Free energy of the spin-½ XY antiferromagnet in a field on the triangle-centred kagome lattice at T = 5

The infinite triangle-centred kagome lattice has sites A to E in each cell (x,y). The bonds are A–B, A–C(−1,0), A–E(0,−1), B–C, B–C(−1,0), B–D, B–E, B–E(0,−1), C–D, C–E, C–E(1,−1), D–E and their translates, where a bare letter means cell 0. Each site has Pauli matrices X, Y, Z, and H is the sum of XᵢXⱼ + YᵢYⱼ over bonds and −2 Zᵢ over sites. Bound f = −T ln tr e^(−H/T) per site.

Bounds are rounded outwards (lower ones down, upper ones up). Gaps and their scale Δ come from the printed numbers, and Δ is rounded up.

Cover the lattice with copies of a tile of N sites. The product of their Gibbs states gives Nf ≤ −T ln tr e^(−H_tile/T) + ⟨cut bonds⟩ (Gibbs–Bogoliubov). For a lower bound, put bonds related by H's symmetries in one class, and divide each coupling in the tile by the share of its class that the tiles keep. H is then the mean of that tiling's symmetric images, and as f is concave in H, Nf is at least the scaled tile's free energy.

The tile 1 = A, 2 = B, 3 = C, 4 = D, 5 = E has these levels, with Sᶻ = ΣZᵢ/2.
Sᶻ = ±1/2: the characteristic polynomial has the factor E³ − 12E² + 16E + 112, and the levels are −2 − 2√2 (×2), −2.295, −2 (×2), 0, −2 + 2√2 (×2), 5.637, 8.658
Sᶻ = ±3/2: on ↑↑↑↑↓, ↑↑↑↓↑, ↑↑↓↑↑, ↑↓↑↑↑, ↓↑↑↑↑, [0, 2, 2, 2, 0; 2, 0, 2, 2, 0; 2, 2, 0, 2, 0; 2, 2, 2, 0, 2; 0, 0, 0, 2, 0] gives −3.028, −2 (×2), 0.856, 6.172
Sᶻ = ±5/2: 0
These are without the field, which adds −4 Sᶻ.
With them unrounded, the trace is e^(2) + e^(1.81) + 2e^(8/5) + 2e^(1.37) + e^(1.03) + … ≈ 57.21, and the cut bonds average zero, so f ≤ −4.0467. Scaling 1–2, 2–4, 3–4, 4–5 by 3/2 and 2–3, 2–5, 3–5 by 2 makes the trace e^(2.25) + e^(2.05) + 2e^(2) + e^(1.99) + e^(1.73) + … ≈ 77.10, so f ≥ −4.3452.

These are the bounds from the most compact tiles found, with times that leave out that search.
N | bonds kept | f ≥ | f ≤ | time
5 | 7 of 12 | −4.3452 | −4.0467 | 0.02 s
10 | 16 of 24 | −4.3009 | −4.0735 | 0.1 s

Now order the sites by y, then x, then letter. Give each a shield, a few earlier sites, and let h be its bonds to earlier sites plus its field. By strong subadditivity, f is at least the mean over sites of ⟨h⟩ − T[S(site and shield) − S(shield)]. Each term alone is at least −T ln λmax(R), where R is e^(−h/T) traced over the site.
A has the earlier neighbours C(−1,0), E(0,−1), and R has eigenvalues 2.162, 2.309, 2.353, 2.500. Its shield then grows by E(1,−1), E(−1,0).
B has the earlier neighbours A, C(−1,0), E(0,−1), and R has eigenvalues 2.234 (×2), 2.256 (×2), 2.385, 2.452, 2.753, 2.776. Its shield then grows by E(1,−1).
C has the earlier neighbours B, E(1,−1), and R has eigenvalues 2.162, 2.309, 2.353, 2.500. Its shield then grows by E(2,−1), E(−1,0).
D has the earlier neighbours C, B, and R has eigenvalues 2.162, 2.309, 2.353, 2.500. Its shield then grows by E(−1,0), E(2,−1).
E has the earlier neighbours D, C, B, and R has eigenvalues 2.234 (×2), 2.256 (×2), 2.385, 2.452, 2.753, 2.776. Its shield then grows by E(−1,0).
So −ln(2.500 × 2.776 × 2.500 × 2.500 × 2.776) gives f ≥ −4.80. The Markov entropy decomposition instead minimizes that mean over density matrices that agree wherever their images under H's symmetries overlap, with shields grown to k sites. Its gap to the best tiling's f ≤ −4.0735 is given relative to Δ = 0.708, the most that the best lower bound lets f lie below −T ln 2.
k | unknown averages | f ≥ | gap/Δ | time
2 | 21 | −4.1835 | 16% | 0.2 s
3 | 90 | −4.1792 | 15% | 0.5 s
4 | 420 | −4.1732 | 14% | 1 s

These are some uncertified averages in the density matrices that attain those bounds, with a dash where none of them holds the sites.
average | k = 2 | k = 3 | k = 4
⟨XX⟩ on A, B | −0.113 | −0.112 | −0.116
⟨XX⟩ on B, C | −0.125 | −0.124 | −0.117
⟨Z⟩ on A | 0.353 | 0.353 | 0.352
⟨Z⟩ on B | 0.324 | 0.325 | 0.326
⟨XX⟩ on A, E(1,−1) | – | −0.038 | −0.001
⟨XX⟩ on C(−1,0), E(1,−1) | – | −0.036 | −0.003
⟨XX⟩ on E(0,−1), E(1,−1) | – | 0.200 | −0.004
⟨XX⟩ on B, E(1,−1) | 0.502 | 0.339 | 0.015
⟨XX⟩ on B, E(2,−1) | – | 0.134 | 0.018

With translations as the only lattice symmetry, k = 3 gives −4.1867. For comparison, the high-temperature series −T ln 2 − (22/5)T⁻¹ + (16/5)T⁻² + (37/3)T⁻³ is no bound. It is set beside the bounds on f here.
T | k = 3 ≥ | tiles ≤ | series
20 | −14.078 | −14.037 | −14.073
10 | −7.337 | −7.266 | −7.327
5 | −4.180 | −4.073 | −4.119
5/2 | −2.836 | −2.711 | −2.192
5/4 | −2.319 | −2.209 | 3.976